Temple's bound with a proved gap for 2-phenylbutadiene in the Hubbard model

The molecule is C₁₀H₁₀, with the SMILES C=CC(=C)c1ccccc1. Its 10 carbons, numbered in that order, have one π orbital each, and the 10 bonds are 1–2–3–4, 5–6–7–8–9–10, 3–5 and 5–10. The Hamiltonian is H = −Σ tᵢⱼhᵢⱼ + U Σ nᵢ↑nᵢ↓, where hᵢⱼ = Σσ (c†ᵢσ cⱼσ + h.c.) hops along a bond. The hopping tᵢⱼ is 1.1 on 1–2 and 3–4, 0.9 on 2–3 and 3–5, and 1 on the other bonds, with U = 0.5.

With 10 π electrons and total spin 0, this finite lattice model has 19,404 multiplets, with energies E₀ ≤ E₁ ≤ …. We bound E₀ from both sides, using only products of the Hamiltonian with vectors.

Bounds are rounded outwards: lower ones (including Temple's ρ) down, and upper ones (the mean energies) up. Differences and percentages come from the printed numbers.

Temple's inequality says that a state with mean energy m and variance σ² gives E₀ ≥ m − σ²/(ρ − m), provided that m < ρ ≤ E₁. It follows from ⟨(H − E₀)(H − ρ)⟩ ≥ 0. A Ritz value for E₁ is an upper bound, so it can't serve as ρ. But the repulsion is positive, so no level Eⱼ falls as U grows, and at U = 0 all are known. The Hückel levels are ±2.1751, ±1.6793, ±1.0412, ±1 and ±0.6363. Listing their occupations from the lowest up, the free singlets begin:

level | occupations | energy
E₀ | 22222 | −13.0638
E₁ | 222211 | −11.7912
E₂–E₃ | 2222101, 222121 | −11.4275
E₄–E₅ | 22221001, 221221 | −11.3863
E₆ | 2221201 | −11.0638

The free E₁ gives ρ = −11.792, but at U = 0.5 the best trial state has m = −11.861795, which leaves little room. So start from E₆ ≥ −11.064 and raise U in steps, with the start and the steps planned from the numerical low spectrum up to the final U. Eⱼ ≥ x means that at most j levels lie below x, so finding i of them in a window under x leaves at most j − i below the window, there and at all larger U. Residuals verify each value to 10⁻⁴ (0.07 s in all, without the planning).

U | known | eigenvalues found below that | conclusion
0.1 | E₆ ≥ −11.064 | −11.1205, −11.1380, −11.1729, −11.1795 | E₂ ≥ −11.180
0.2 | E₂ ≥ −11.180 | −11.2580 | E₁ ≥ −11.259

So ρ = −11.259 is valid at U = 0.5, whereas such a chain from E₂ is estimated to end near −11.52. The trial states are Lanczos vectors grown from the free ground singlet, which has Σ⟨nᵢ↑nᵢ↓⟩ = 10×0.250 = 2.500, and so m ≈ −13.0638 + 0.5×2.500. The tridiagonal matrix begins with −11.81, −6.54, −5.55, −3.17, −2.57 on its diagonal and 0.48, 1.50, 2.72, 3.46 beside it. Lehmann's bound is Temple's for the vector of the same Krylov space that makes it highest. Widths are shares of the 0.0488 that m gains in all.

Lanczos steps | m ≥ E₀ | σ² | ρ − m | Temple | width | Lehmann | width
0 | −11.813 | 0.235 | 0.554 | −12.24 | 875% | −12.24 | 875%
1 | −11.858 | 0.0184 | 0.599 | −11.889 | 64% | −11.887 | 59%
2 | −11.86112 | 0.00391 | 0.60212 | −11.8677 | 13% | −11.8663 | 11%
3 | −11.8616 | 0.000845 | 0.6026 | −11.8631 | 3.1% | −11.8628 | 2.5%
4 | −11.86176 | 0.000226 | 0.60276 | −11.86214 | 0.78% | −11.86204 | 0.57%
6 | −11.861795 | 0.000017 | 0.602795 | −11.861824 | 0.059% | −11.861816 | 0.043%

Taking E₀ ≈ −11.861795, after no steps the upper bound is off by 0.049 and Temple's by 0.38. The inequality allows the admixed states to sit at ρ, 0.603 above E₀, while their typical excitation energy σ²/(m − E₀) is 0.235/0.049 ≈ 4.8. The numerical E₁ ≈ −10.484 in place of ρ would narrow Temple's last bracket by a factor of 2.29. Temple's last bound is −11.861824, and Lehmann's best gives −11.861816 ≤ E₀ ≤ −11.861795. This singlet is nondegenerate, with the next at least 0.602795 higher.